Conserved strings in the XY model on a square

Each site has a spin ½ with Pauli matrices X, Y, Z, and a string is a product of these. Find the lowest eigenvalue E₀, and the next, of
  (a) H = −3X₁X₂ − 3X₁X₄ − 3X₂X₃ − 3X₃X₄ + Y₁Y₂ + Y₁Y₄ + Y₂Y₃ + Y₃Y₄
  (b) H = −X₁X₂ − X₁X₄ − X₂X₃ − X₃X₄ + Y₁Y₂ + Y₁Y₄ + Y₂Y₃ + Y₃Y₄
  (c) H = 2X₁X₂ + 2X₁X₄ + 2X₂X₃ + 2X₃X₄ + Y₁Y₂ + Y₁Y₄ + Y₂Y₃ + Y₃Y₄
  (d) H = −2X₁X₂ − 2X₁X₄ − 2X₂X₃ + 3X₃X₄ + Y₁Y₂ − 2Y₁Y₄ − 2Y₂Y₃ + Y₃Y₄

Lower bounds are rounded down. Percentages come from the rounded numbers as printed.

(a) A sum Σ aP of mutually anticommuting strings squares to Σ a², so it is at least −√(Σ a²). Splitting the terms into such groups,
  −3X₁X₂ + Y₂Y₃ ≥ −√(9 + 1) = −√10
  Y₁Y₂ − 3X₂X₃ ≥ −√(1 + 9) = −√10
  −3X₁X₄ + Y₃Y₄ ≥ −√(9 + 1) = −√10
  −3X₃X₄ + Y₁Y₄ ≥ −√(9 + 1) = −√10
and E₀ ≥ −4√10 ≥ −12.6492.

The independent strings q₁ = X₁X₂X₃X₄ and q₂ = Y₁Y₂Y₃Y₄ commute with each other and with every term, so each can be set to ±1. Since X₃X₄ = q₁·X₁X₂, X₂X₃ = q₁·X₁X₄, Y₃Y₄ = q₂·Y₁Y₂, Y₂Y₃ = q₂·Y₁Y₄,
  H = (−3 − 3q₁)X₁X₂ + (1 + q₂)Y₁Y₄ + (−3 − 3q₁)X₁X₄ + (1 + q₂)Y₁Y₂.
Here X₁X₂ and Y₁Y₄ anticommute, and X₁X₄ and Y₁Y₂ anticommute, while the two groups commute. In a sector both groups and their product are traceless, so each gives a square root with either sign.

Each row is a sector. Its lowest level is the constant, if any, minus the length of each vector of coefficients.
q₁ q₂ | coefficients of X₁X₂, Y₁Y₄ | coefficients of X₁X₄, Y₁Y₂ | lowest level
+ + | (−6, 2) | (−6, 2) | −4√10 ≈ −12.649
+ − | (−6, 0) | (−6, 0) | −12
− + | (0, 2) | (0, 2) | −4
− − | (0, 0) | (0, 0) | 0

Each choice of the q's and of the roots' signs holds one state. So E₀ = −4√10 ≈ −12.6491, with one state. The next level is −12, and the gap is −12 + 4√10 ≈ 0.6491. The first bound was already exact.

(b) Grouping the terms,
  −X₁X₂ + Y₂Y₃ ≥ −√(1 + 1) = −√2
  Y₁Y₂ − X₂X₃ ≥ −√(1 + 1) = −√2
  −X₁X₄ + Y₃Y₄ ≥ −√(1 + 1) = −√2
  −X₃X₄ + Y₁Y₄ ≥ −√(1 + 1) = −√2
and E₀ ≥ −4√2 ≥ −5.6569.

As before,
  H = (−1 − q₁)X₁X₂ + (1 + q₂)Y₁Y₄ + (−1 − q₁)X₁X₄ + (1 + q₂)Y₁Y₂.

q₁ q₂ | coefficients of X₁X₂, Y₁Y₄ | coefficients of X₁X₄, Y₁Y₂ | lowest level
+ + | (−2, 2) | (−2, 2) | −4√2 ≈ −5.657
+ − | (−2, 0) | (−2, 0) | −4
− + | (0, 2) | (0, 2) | −4
− − | (0, 0) | (0, 0) | 0

Each choice of the q's and of the roots' signs holds one state. So E₀ = −4√2 ≈ −5.6569, with one state. The next level is −4, and the gap is −4 + 4√2 ≈ 1.6569. The first bound was already exact.

(c) Grouping the terms,
  2X₁X₂ + Y₂Y₃ ≥ −√(4 + 1) = −√5
  Y₁Y₂ + 2X₂X₃ ≥ −√(1 + 4) = −√5
  2X₁X₄ + Y₃Y₄ ≥ −√(4 + 1) = −√5
  2X₃X₄ + Y₁Y₄ ≥ −√(4 + 1) = −√5
and E₀ ≥ −4√5 ≥ −8.9443.

As before,
  H = (2 + 2q₁)X₁X₂ + (1 + q₂)Y₁Y₄ + (2 + 2q₁)X₁X₄ + (1 + q₂)Y₁Y₂.

q₁ q₂ | coefficients of X₁X₂, Y₁Y₄ | coefficients of X₁X₄, Y₁Y₂ | lowest level
+ + | (4, 2) | (4, 2) | −4√5 ≈ −8.944
+ − | (4, 0) | (4, 0) | −8
− + | (0, 2) | (0, 2) | −4
− − | (0, 0) | (0, 0) | 0

Each choice of the q's and of the roots' signs holds one state. So E₀ = −4√5 ≈ −8.9443, with one state. The next level is −8, and the gap is −8 + 4√5 ≈ 0.9443. The first bound was already exact.

(d) Grouping the terms,
  −2X₁X₂ − 2Y₂Y₃ ≥ −√(4 + 4) = −2√2
  Y₁Y₂ − 2X₂X₃ ≥ −√(1 + 4) = −√5
  −2X₁X₄ + Y₃Y₄ ≥ −√(4 + 1) = −√5
  3X₃X₄ − 2Y₁Y₄ ≥ −√(9 + 4) = −√13
and E₀ ≥ −2√2 − 2√5 − √13 ≥ −10.9062.

As before,
  H = (−2 + 3q₁)X₁X₂ + (−2 − 2q₂)Y₁Y₄ + (−2 − 2q₁)X₁X₄ + (1 + q₂)Y₁Y₂.

q₁ q₂ | coefficients of X₁X₂, Y₁Y₄ | coefficients of X₁X₄, Y₁Y₂ | lowest level
+ + | (1, −4) | (−4, 2) | −2√5 − √17 ≈ −8.595
+ − | (1, 0) | (−4, 0) | −5
− + | (−5, −4) | (0, 2) | −2 − √41 ≈ −8.403
− − | (−5, 0) | (0, 0) | −5

Each choice of the q's and of the roots' signs holds one state. So E₀ = −2√5 − √17 ≈ −8.5952, with one state. The next level is −2 − √41, and the gap is −2 + 2√5 + √17 − √41 ≈ 0.1921. The first bound was 27% too low.